Seven quantum particles joined as a network of 10 bonds: bounds from springs

Seven distinguishable particles of mass 1 move in the three-dimensional continuum at zero total momentum. They are bonded along 13, 15, 17, 25, 26, 35, 36, 46, 47, 56, and H = Σpᵢ²/2mᵢ + Σ_bonds v(r), with ħ = 1. Bound the ground-state energy E for v = −1/r and v = r⁴.

Bounds are rounded outwards (lower ones down, upper ones up), and the constants in their formulas in the safe direction. Percentages come from the printed numbers.

If the kinetic energy is at least Σap², with each p conjugate to its bond, then E is at least the sum of the lowest levels e(a) of ap² + v. The naive split divides each particle's 1/2m equally among its bonds. Any springs kr²/2 on the bonds give a split that wastes nothing: if their ground state has ⟨r²⟩ = (3/2)D on a bond, then a = kD²/2 and p = Σₗ⟨rₗ·r⟩pₗ/⟨r²⟩ (optimized Hall–Post). In the tables D, a and e are rounded down in turn, and sums count each bond of a row. For k = 1 the normal modes' z = ω² solve (z² − 8z + 14)(z⁴ − 12z³ + 49z² − 78z + 41) = 0, and are 1.10, 1.82, 2.59, 4.18, 4.90, 5.41, so Σω = ΣD ≈ 10.59.
bonds | naive a | D | a
13 | 1/6 + 1/6 = 1/3 | 1.03853 | 0.53927
15 | 1/6 + 1/8 = 7/24 | 1.00850 | 0.50853
17 | 1/6 + 1/4 = 5/12 | 1.16985 | 0.68427
25 | 1/4 + 1/8 = 3/8 | 1.07193 | 0.57451
26 | 1/4 + 1/8 = 3/8 | 1.07090 | 0.57341
35 | 1/6 + 1/8 = 7/24 | 0.96436 | 0.46499
36 | 1/6 + 1/8 = 7/24 | 0.99714 | 0.49714
46 | 1/4 + 1/8 = 3/8 | 1.14498 | 0.65548
47 | 1/4 + 1/4 = 1/2 | 1.20334 | 0.72401
56 | 1/8 + 1/8 = 1/4 | 0.92131 | 0.42440

For v = −1/r, scaling gives e(a) = −0.25/a. The best springs obey k ∝ 1/D^(3/2), solved by iteration (0.07 s) and rounded.
bond | naive e | e at k = 1 | tuned k | D | a | e
13 | −0.7500 | −0.4636 | 0.77 | 1.1798 | 0.5358 | −0.4666
15 | −0.8572 | −0.4917 | 0.81 | 1.1399 | 0.5262 | −0.4752
17 | −0.6000 | −0.3654 | 0.45 | 1.6901 | 0.6426 | −0.3891
25 | −0.6667 | −0.4352 | 0.71 | 1.2428 | 0.5483 | −0.4560
26 | −0.6667 | −0.4360 | 0.7 | 1.2546 | 0.5509 | −0.4539
35 | −0.8572 | −0.5377 | 0.96 | 1.0183 | 0.4977 | −0.5024
36 | −0.8572 | −0.5029 | 0.88 | 1.0812 | 0.5143 | −0.4861
46 | −0.6667 | −0.3814 | 0.48 | 1.6130 | 0.6244 | −0.4004
47 | −0.5000 | −0.3453 | 0.39 | 1.8505 | 0.6677 | −0.3745
56 | −1.0000 | −0.5891 | 1 | 0.9907 | 0.4907 | −0.5095
Summing over bonds gives E ≥ −7.4217 (naive), −4.5483 (k = 1) and −4.5137 (tuned k). Parabolas α + 0.093 kr²/2 that touch v lie above it, so envelope theory gives Σα + (3/2)Σω ≤ −6.0167 + 13.1535 × √0.093, and E ≤ −2.0054. A Gaussian with variances sD has ⟨H⟩ ≤ 3.2884/s − 7.0979/√s, so E ≤ −3.8301 at s = 0.859. Write it as exp(−ρ²/4s). Any function of this hyperradius ρ sees at most −0.73076∇² − 28.838/ρ in 18 dimensions, the operator that reproduces those terms, so E ≤ −3.9378.
Thus −4.5137 ≤ E ≤ −3.9378. Relative to the best upper bound, the three splits fall short by 88%, 16% and 15%, and the envelope misses by 49%. Tuning the springs closes 6% of the gap left at k = 1.

For v = r⁴, scaling gives e(a) ≥ 3.79967 a^(2/3). The best springs obey k ∝ D, solved by iteration (0.06 s) and rounded.
bond | naive e | e at k = 1 | tuned k | D | a | e
13 | 1.826 | 2.51738 | 0.9 | 1.09720 | 0.54173 | 2.52503
15 | 1.671 | 2.42078 | 0.88 | 1.06996 | 0.50371 | 2.40546
17 | 2.119 | 2.95051 | 0.98 | 1.18865 | 0.69231 | 2.97357
25 | 1.975 | 2.62589 | 0.93 | 1.12142 | 0.58477 | 2.65706
26 | 1.975 | 2.62254 | 0.93 | 1.11795 | 0.58116 | 2.64612
35 | 1.671 | 2.28056 | 0.85 | 1.03642 | 0.45652 | 2.25278
36 | 1.671 | 2.38450 | 0.88 | 1.06233 | 0.49655 | 2.38261
46 | 1.975 | 2.86716 | 0.97 | 1.16859 | 0.66231 | 2.88704
47 | 2.393 | 3.06367 | 1 | 1.21054 | 0.73270 | 3.08813
56 | 1.507 | 2.14583 | 0.82 | 0.98842 | 0.40055 | 2.06466
Summing over bonds gives E ≥ 18.783 (naive), 25.87882 (k = 1) and 25.88246 (tuned k). Parabolas α + 3.75 kr²/2 that touch v lie below it, so envelope theory gives Σα + (3/2)Σω ≥ −7.370 + 15.220 × √3.75, and E ≥ 22.103. A Gaussian with variances sD has ⟨H⟩ ≤ 3.8052/s + 184.20 s², so E ≤ 26.209 at s = 0.218. Functions of its hyperradius see at most −0.84560∇² + 0.51167 ρ⁴ in 18 dimensions, so E ≤ 26.123.
Thus 25.88246 ≤ E ≤ 26.123. Relative to the best upper bound, the three splits fall short by 28%, 0.93% and 0.92%, and the envelope misses by 15%. Tuning the springs closes 1% of the gap left at k = 1.